Error bounds on the number of promoted electrons in Cl₂⁻

Cl₂⁻ has a bond of 2.71 Å along z. Ĥ is the Coulomb Hamiltonian of 5 electrons (30 more are frozen) in 14 orbitals: 2πg⁴ 5σu¹ of Hartree–Fock (ROHF) in aug-cc-pVDZ, and the 11 virtual combinations with the largest summed exchange integrals with them. Its rounded integrals define a finite-basis problem, not the continuum one. Energies are in mEh, with totals counted from E(ROHF) = −919.051 Eh. The spin-averaged Fock levels are 2πg −219, 5σu −16, 6σg 1030, 1δu 1180, 3πg 1199, 6σu 1218, 1δg 1226, 3πu 1239 and 7σg 1274. Percentages are uncertified weights of vectors in excitations i → a of the ROHF determinant (only the largest are listed).

ψ is the lowest of 2409 ²B₁u states (in D₂h), and A is the number of promoted electrons, the total occupation of the orbitals that ROHF leaves empty. Operators are projected on these states. Enclose ⟨A⟩ in ψ from the means E, a and standard deviations σ, Δ of Ĥ, A in trial states φ: configuration interaction truncated by excitation rank. A sharp floor under the second level may be used. Bounds are rounded outwards. Widths are taken from the printed bounds; other table entries, intermediate steps and diagnostics use unrounded values.

As an exception, ratios quoted in the text come from the printed numbers. Bounds on sin θ are rounded up, and the worst-case cos θ down.

The one-electron matrix of A has the rounded eigenvalues 0 (×3), 1 (×11). Filling the unrounded ones from either end with 3 up spins and 2 down spins gives A₋ = 0 ≤ A ≤ A₊ = 5. The determinant is an eigenstate of A, with Δ = 0, and its σ² = 287² is 21% 2πg² → 1δu², 17% 2πg² → 1δg² and 10% 2πg² → 3πg². The second ²B₁u level (86% 5σu → 1δu), rounded down, is β = 1016. A verified Cholesky factorization of Ĥ − β plus a rank-one term proves that only ψ lies below it (this step needs the whole matrix, and is not timed below).

Write ψ = φ cos θ + χ sin θ, with χ ⊥ φ. Any admixture of levels above β adds to the spread of φ's energy, so (Temple, Eckart) tan θ ≤ σ/(β − E), which for CIS is 286.5/(1016 + 0.2): at worst, sin θ = 0.2714 and cos θ = 0.9624. If B ⪰ 0 has mean b in φ, Cauchy–Schwarz gives ⟨B⟩ ≥ ⟨ψ|B|φ⟩²/b ≥ (b cos θ − Δ sin θ)²/b for a positive bracket (Weinhold). Here a = 0.0002 and Δ = 0.01292. For B = A the bracket is 0.0002×0.9624 − 0.01292×0.2714 = −0.003, which adds nothing to A₋. For B = 5 − A the bracket is 5.000×0.9624 − 0.01292×0.2714 = 4.808, so ⟨A⟩ ≤ 5 − 4.808²/5.000 ≈ 0.38.

The same steps for each trial state, with the milliseconds taken to find it, give:
φ | dimension | ms | E | σ | a | Δ | sin θ ≤ | lower | upper
ROHF | 1 | <0.1 | 0.0 | 287 | 0.000 | 0 | 0.272 | A₋ | 0.37
CIS | 7 | 0.4 | −0.2 | 287 | 0.0002 | 0.0129 | 0.272 | A₋ | 0.38
CISD | 114 | 1 | −31.0 | 32.3 | 0.023 | 0.213 | 0.0309 | 0.011 | 0.041
CISDT | 648 | 42 | −31.1 | 27.4 | 0.023 | 0.214 | 0.0262 | 0.013 | 0.038
CISDTQ | 1725 | 870 | −31.2 | 1.36 | 0.0235 | 0.216 | 0.00130 | 0.0229 | 0.0242

The width at CISDTQ is 5.5% of 0.0235, the distance from ROHF's 0 to the uncertified true 0.0235.

Diagonalization (uncertified) gives E₀ = −31.23 and ⟨A⟩ = 0.02354, and locates the slack. For some of the trial states, the table compares the bound on sin θ that an exact E₀ would allow with the true value, and then shows what the error χ is made of and how much it changes ⟨A⟩:
φ | E − E₀ | Eckart's √((E − E₀)/(β − E₀)) | true sin θ | χ | unsigned cosine of χ and (A − a)φ | linear term, sin 2θ ⟨χ, Aφ⟩ | ⟨A⟩ − a
CIS | 31 | 0.18 | 0.11 | 99.5% doubles | 0.012 | −3.4×10⁻⁵ | 0.023
CISD | 0.23 | 0.015 | 0.0073 | 55% quadruples | 0.11 | 0.00033 | 0.00052
CISDT | 0.15 | 0.012 | 0.0055 | 99% quadruples | 0.093 | 0.00022 | 0.00033
CISDTQ | 0.00029 | 0.00053 | 0.00021 | 99.6% 5-fold excitations | 0.0094 | 8.6×10⁻⁷ | 1.1×10⁻⁶

At CISD, the bound on sin θ is 4.2 times the truth: it allows for an error only 1050 above E₀, while the root-mean-square excitation is 4420. For CISD, (A − a)φ is 99% doubles and χ mainly quadruples, and taking the two as parallel overstates the linear term 9.1-fold.

With CISDTQ's sin θ ≤ 0.00130, other observables are bounded too:
observable | range | ROHF | a | Δ | lower | upper
kinetic energy, ½Σp² over the 5 active electrons (in Eh) | [8.68, 16.87] | 11.5039 | 11.5028 | 1.03 | 11.5001 | 11.5056
quadrupole moment Θ_zz, ½Σq(3z² − r²) over all charges q, about the centre of nuclear charge (in ea₀²) | [−27.9, 12.4] | −6.662 | −6.630 | 7.85 | −6.651 | −6.609